The best shape of cluster for the ionic t–V model on the stacked honeycomb lattice at n = 3/8

Spinless fermions move on an infinite three-dimensional lattice with sites A, B, C and D in each cell. Each cell's bonds, with the far end's cell offset in brackets, are of two types:
  α: A–B, C–D, B–A(1,0,0), D–C(1,0,0), B–A(1,−1,0), D–C(1,−1,0)
  β (between layers): A–C, B–D, C–A(0,0,1), D–B(0,0,1)
Each site has five bonds.

  H = Σ_bonds [−t T_ij + V n_i n_j] + Σ_sites ε n_i,

with T_ij = c†_i c_j + h.c. and n_i = c†_i c_i. Here t = 1 and V = 3; ε = −2 on A and D; ε = 2 on B and C. There are n = 3/8 fermions per site, or 3/2 per cell, and e is the ground-state energy per site.

Which of these clusters of six sites gives the highest lower bound on e? Sites are named by position, so B100 is site B of cell (1,0,0).
  (a) A000 B000 D000 B001 D001 B002
  (b) A000 C000 D000 C010 D010 C100
  (c) A000 B000 D000 A010 B010 A100
  (d) A011 B011 C100 A101 C101 A111
  (e) B010 C010 D010 B011 C100 C110
  (f) A011 B011 C011 D011 C100 A101
  (g) A010 B010 C010 D010 A100 A110
  (h) A010 B010 C010 D010 A100 C100
  (i) A000 B000 C000 D000 A001 B001

Bounds are rounded outwards (lower ones down, upper ones up). Gaps come from the printed numbers.

Averaging a ground state over the lattice's symmetries keeps its energy and gives equivalent terms equal means. The equivalent sites are A ~ D and B ~ C. So if a cluster operator h has the same total coefficient, for each type of term, as one cell of H − μ Σ n_i, then 4e − 1.5μ = ⟨h⟩, which is at least the lowest level λ of h over all sectors of particle number. Each bound has its own best μ, and a cluster's means refer to a mixture of the lowest states of h with the right density. A cell has six α bonds and four β bonds, so with the sites numbered as listed, equal weights are:
cluster | bonds | shape | weight of a bond (α, β) | of a site (A, B)
(a) | α 12, β 23 34 45 56 | path | 6, 1 | 2/3, 2/3
(b) | α 23 36 45 56, β 12 | path | 3/2, 4 | 2/3, 2/3
(c) | α 12 26 45 56, β 23 | tree | 3/2, 4 | 1/2, 1
(d) | α 12 24 26, β 34 45 | tree | 2, 2 | 2/3, 2/3
(e) | α 23 35 36, β 13 34 | star | 2, 2 | 2, 2/5
(f) | α 12 26 34, β 13 24 56 | 4-ring, two dangling sites | 2, 4/3 | 2/3, 2/3
(g) | α 12 25 26 34, β 13 24 | 4-ring, two dangling sites | 3/2, 2 | 1/2, 1
(h) | α 12 25 34 46, β 13 24 56 | two 4-rings | 3/2, 4/3 | 2/3, 2/3
(i) | α 12 34 56, β 13 24 35 46 | two 4-rings | 2, 1 | 2/3, 2/3

Upper bounds come from trial states. Uncorrelated sites, filled at random so as to minimize just the on-site terms, have energy −0.75. A Hartree–Fock state with about equal densities on equivalent sites gives e ≤ −0.9418. Separate rods holding 7/10 of the bonds, in matrix-product states of bond dimension 50, give e ≤ −0.8690. Large domains of trial states with densities 1/4 and 1/2 give e ≤ −0.9468. A gap is the distance from a lower bound to −0.9468, relative to the energy −0.75 + 0.9468 = 0.1968 gained over the uncorrelated sites.

Each bound is at its best μ. N lists the particle numbers in one optimal mixture, with uncertified probabilities.
cluster | equal weights | optimized weights | gap | N | seconds
(a) | −2.0742 | −1.6194 | 342% | 2 (0.75), 3 (0.25) | 0.2
(b) | −1.7768 | −1.5475 | 305% | 2 (0.75), 3 (0.25) | 0.1
(c) | −1.5081 | −1.2775 | 168% | 1 (0.05), 2 (0.51), 3 (0.16), 4 (0.28) | 0.1
(d) | −1.4936 | −1.4478 | 255% | 1 (0.157), 2 (0.435), 3 (0.408) | <0.1
(e) | −1.6615 | −1.6615 | 363% | 1 | <0.1
(f) | −1.4170 | −1.2158 | 137% | 1 (0.23), 2 (0.29), 3 (0.48) | 0.1
(g) | −1.2414 | −1.1337 | 95% | 1 (0.25), 2 (0.16), 3 (0.13), 4 (0.46) | 0.1
(h) | −1.2927 | −1.1942 | 126% | 1 (0.205), 2 (0.341), 3 (0.454) | <0.1
(i) | −1.4374 | −1.3607 | 210% | 2 (0.75), 3 (0.25) | 0.1

Cluster (g) is best either way. More bonds do not settle it: (h) has 7, against 6 in (g). Reweighting helps (a) most, by 0.4548.

The weights of (e), at μ = −0.74, round to
  h = −6(T_23 + T_35 + T_36)/3 − 4(T_13 + T_34)/2 + 18(n_2 n_3 + n_3 n_5 + n_3 n_6)/3 + 12(n_1 n_3 + n_3 n_4)/2 − 2.52 n_3 + 2.19(n_1 + n_4)/2 + 3.29(n_2 + n_5 + n_6)/3.
With 0, 1, 2, … fermions the lowest levels are about 0.00, −5.536, −1.25, 1.35, 3.11, 4.54, 32.96. The proved minimum gives e ≥ [−5.5358 − 0.74 × 1.5]/4 ≥ −1.6615.

The weights of (h), at μ = −0.96, round to
  h = −4.97(T_12 + T_25)/2 − 1.03(T_34 + T_46)/2 − 0.79(T_13 + T_56)/2 − 3.21 T_24 + 14.19(n_1 n_2 + n_2 n_5)/2 + 3.81(n_3 n_4 + n_4 n_6)/2 + 4.22(n_1 n_3 + n_5 n_6)/2 + 7.78 n_2 n_4 − 1.11(n_1 + n_5)/2 − 0.97 n_4 + 6.22 n_2 − 0.3(n_3 + n_6)/2.
The levels are about 0.00, −3.336, −3.337, −3.337, 0.38, 4.50, 33.84. The proved minimum gives e ≥ [−3.3370 − 0.96 × 1.5]/4 ≥ −1.1943. A separate certificate, not shown, has less rounded coefficients, and its own minimum over all particle numbers gives −1.1942.

For (g), at μ = −0.98, h is the sum over rows of the coefficient times the average of the operators.
operators | equal share | mean at equal shares (uncertified) | optimized coefficient, rounded
T_ij on α bonds, total −6:
  T_12 | 1/4 | 0.19 | −1.89
  T_25, T_26 | 1/2 | 0.26 | −3.78
  T_34 | 1/4 | 0.46 | −0.33
T_ij on β bonds, total −4:
  T_13 | 1/2 | 0.61 | −0.46
  T_24 | 1/2 | 0.22 | −3.54
n_i n_j on α bonds, total 18:
  n_1 n_2 | 1/4 | 0.02 | 7.31
  n_2 n_5, n_2 n_6 | 1/2 | 0.03 | 8.4
  n_3 n_4 | 1/4 | 0.002 | 2.29
n_i n_j on β bonds, total 12:
  n_1 n_3 | 1/2 | 0.00001 | 1.97
  n_2 n_4 | 1/2 | 0.01 | 10.03
n_i on A and D, total −2.04:
  n_1 | 1/4 | 0.49 | −0.78
  n_4 | 1/4 | 0.31 | −0.45
  n_5, n_6 | 1/2 | 0.84 | −0.81
n_i on B and C, total 5.96:
  n_2 | 1/2 | 0.07 | 6.23
  n_3 | 1/2 | 0.19 | −0.27
The levels are about 0.00, −3.066, −3.064, −3.064, −3.064, 0.96, 33.92. The proved minimum gives e ≥ [−3.0658 − 0.98 × 1.5]/4 ≥ −1.1340. A separate certificate with less rounded coefficients gives −1.1337. Equal weights let ⟨n_5⟩ exceed ⟨n_4⟩ by 0.53, and the optimum brings both to about 0.65.

The gap 0.1869 of (g) splits among the terms of H by the difference of their uncertified means:
term | coefficient per site | mean in the bound | in the best trial state | part of the gap
T_ij on α bonds | −1.5 | 0.213 | 0.146 | 0.101
T_ij on β bonds | −1 | 0.383 | 0.152 | 0.231
n_i n_j on α bonds | 4.5 | 0.023 | 0.014 | −0.041
n_i n_j on β bonds | 3 | 0.006 | 0.014 | 0.024
n_i on A and D | −1 | 0.652 | 0.716 | −0.064
n_i on B and C | 1 | 0.098 | 0.034 | −0.064

Two shapes can share H, each adding its own λ. Pairing (g) with (i) gives −1.1226, and pairing it with (a), (b), (c), (d), (e), (f) or (h) gains nothing at this precision.

Result: −1.1226 ≤ e ≤ −0.9468, a gap of 89%. The lower bound comes from pairing (g) with (i), by a separate certificate that is not shown. The best single-domain mean-field energy found, −0.9418, is too high by 0.0050 to 0.1808.

With V tripled, the optimized bounds become (a) −1.4985, (b) −1.4387, (c) −1.1677, (d) −1.3450, (e) −1.6615, (f) −1.0998, (g) −1.0282, (h) −1.0746 and (i) −1.1640, so the lead is unchanged.